Ground-state bootstrap of an anharmonic well in a magnetic field

A spinless particle of unit mass and charge moves in ℝ², with ħ = 1, in a uniform field B = 1 across the plane. H = ½(p − A)² + V, with A = ½B(−y, x) and
  V = −2(x² + y²) + (x² + y²)².
Bound the ground energy E₀ on both sides.

Bounds, including those on V and trial energies, are rounded outwards (lower ones down, upper ones up). Widths, growth factors and percentages come from the printed numbers, and keep two significant digits.

Expanded,
  H = 0.5p_x² + 0.5p_y² − 0.5xp_y + 0.5yp_x + x⁴ + 2x²y² + y⁴ − 1.875x² − 1.875y².
Means are averaged over the symmetries (x, y) → (−x, −y); y → −y with complex conjugation; (x, y) → (y, −x). H also conserves xp_y − yp_x. The equations of motion are
  i[H, x] = p_x + 0.5y
  i[H, y] = p_y − 0.5x
  i[H, p_x] = 0.5p_y − 4x³ − 4xy² + 3.75x
  i[H, p_y] = −0.5p_x − 4x²y − 4y³ + 3.75y
and stationarity gives
  O = xp_x: ⟨p_x²⟩ + 0.5⟨xp_y⟩ + 0.5⟨yp_x⟩ − 4⟨x⁴⟩ − 4⟨x²y²⟩ + 3.75⟨x²⟩ = 0
  O = yp_y: ⟨p_y²⟩ − 0.5⟨xp_y⟩ − 0.5⟨yp_x⟩ − 4⟨x²y²⟩ − 4⟨y⁴⟩ + 3.75⟨y²⟩ = 0
No operator lowers the ground energy, so ⟨O†[H, O]⟩ ≥ 0:
  O = x − iy: −⟨xp_y⟩ + ⟨yp_x⟩ + 0.5⟨x²⟩ + 0.5⟨y²⟩ + 1 ≥ 0
  O = p_x + ip_y: −0.5⟨p_x²⟩ − 0.5⟨p_y²⟩ + 4⟨x³p_y⟩ − 4⟨x²yp_x⟩ + 4⟨xy²p_y⟩ − 4⟨y³p_x⟩ − 3.75⟨xp_y⟩ + 3.75⟨yp_x⟩ + 8⟨x²⟩ + 8⟨y²⟩ − 3.75 ≥ 0
  O = p_x − ip_y: 0.5⟨p_x²⟩ + 0.5⟨p_y²⟩ − 4⟨x³p_y⟩ + 4⟨x²yp_x⟩ − 4⟨xy²p_y⟩ + 4⟨y³p_x⟩ + 3.75⟨xp_y⟩ − 3.75⟨yp_x⟩ + 8⟨x²⟩ + 8⟨y²⟩ − 3.75 ≥ 0
  O = p_x − ix: −⟨p_x²⟩ + 0.5⟨xp_y⟩ − 0.5⟨yp_x⟩ − 4⟨x⁴⟩ − 4⟨x²y²⟩ + 9.75⟨x²⟩ + 2⟨y²⟩ − 1.375 ≥ 0
  O = p_y − iy: −⟨p_y²⟩ + 0.5⟨xp_y⟩ − 0.5⟨yp_x⟩ − 4⟨x²y²⟩ − 4⟨y⁴⟩ + 2⟨x²⟩ + 9.75⟨y²⟩ − 1.375 ≥ 0
Products of x and p are Weyl-ordered.

The lowest Landau level and V ≥ −1.001, which a sum of squares proves, give E₀ ≥ −0.501. With mixed moments, H equals −0.45 + Σ v†Gv, where the positive pivots of G's Gaussian elimination show that it is a sum of squares:
  v = (x² + y², 1), G = [1, −1.14; −1.14, 1.334], pivots ≈ 1.0, 0.034
    v†Gv = x⁴ + 2x²y² + y⁴ − 2.28x² − 2.28y² + 1.334
  v = (p_y, ip_x, iy, x), G = [0.5, −0.28, −0.442, −0.25; −0.28, 0.5, 0.25, 0.442; −0.442, 0.25, 0.405, 0.223; −0.25, 0.442, 0.223, 0.405], pivots ≈ 0.50, 0.34, 0.014, 0.014
    v†Gv = 0.5p_x² + 0.5p_y² − 0.5xp_y + 0.5yp_x + 0.405x² + 0.405y² − 0.884
So E₀ ≥ −0.45.

By themselves, squares O†O with O above weight 2 add nothing, since their leading terms can't cancel. They count in the rows that impose both ⟨O†O⟩ ≥ 0 and ⟨O†[H, O]⟩ ≥ 0. The weights are 1 for x and y and 2 for each momentum. The table has the least and greatest ⟨H⟩ that the constraints allow, for all O up to a weight, from exactly checked semidefinite duals. The width between them is relative to E₀ − min V ≈ 1.27.

constraints | free moments | lower | upper | width | seconds
squares only | 5 | −0.40 | none | — | 0.02
both, weight 2 | 5 | −0.40 | 0.68 | 0.85 | 0.04
both, weight 3 | 10 | 0.248 | 0.53 | 0.22 | 0.06
both, weight 4 | 16 | 0.269246 | 0.284 | 0.012 | 0.2
both, weight 5 | 25 | 0.2692958 | 0.269319 | 1.8×10⁻⁵ | 0.4
both, weight 6 | 35 | 0.26929718 | 0.26929720 | 1.6×10⁻⁸ | 2

A trial state with 46 oscillator states a mode gives E₀ ≤ 0.26929719. With constraints left out at weight 4, each bound's distance from the opposite end of the best interval, [0.26929718, 0.26929719], grows by the factor in brackets:

restriction | lower | upper
momenta appear in no product | 0.201 (×1300) | 0.68 (×28)
no product of two momenta | 0.2675 (×35) | 0.348 (×5.4)
no O above weight 2 mixes variables | 0.224 (×880) | 0.46 (×13)
⟨O†[H, O]⟩ ≥ 0 only to weight 3, stationarity kept | 0.248 (×420) | 0.53 (×18)
⟨O†O⟩ only to weight 3 | 0.253 (×320) | 0.364 (×6.4)

With ⟨H⟩ at most the trial state's energy, the constraints bound other means, beside uncertified values.

mean of | certified at weight 4 | an optimum with squares only
L = xp_y − yp_x | [−0.00009, 0.00014] | 0 within 10⁻⁴
x² + y² | [0.81688, 0.81789] | 1.13
(x² + y²)² | [1.1108, 1.1122] | 1.28

The trial states (x + iy)ᵐ exp(−(x² + y²)/4v) have energies
  m = 0: 0.25/v − 3.75v + 8v² ≤ 0.382 at v = 0.36
  m = 1: 0.5/v − 0.5 − 7.5v + 24v² ≤ 1.068 at v = 0.28
At B = 0, weight 4 and a trial state put the ground energy in [0.165099, 0.165166], so the diamagnetic shift is in [0.1041311, 0.1041982]. Keeping the zero-field state adds B²⟨x² + y²⟩/8 ≈ 0.10615, which is 1.9% above the shift's upper bound. In other fields, at weight 4:

B | E₀ | ⟨xp_y − yp_x⟩
0.5 | [0.191, 0.212] | [−0.004, 0.012]
1.5 | [0.3940, 0.4031] | [−0.001, 0.014]
2 | [0.5593, 0.5650] | [−0.001, 0.013]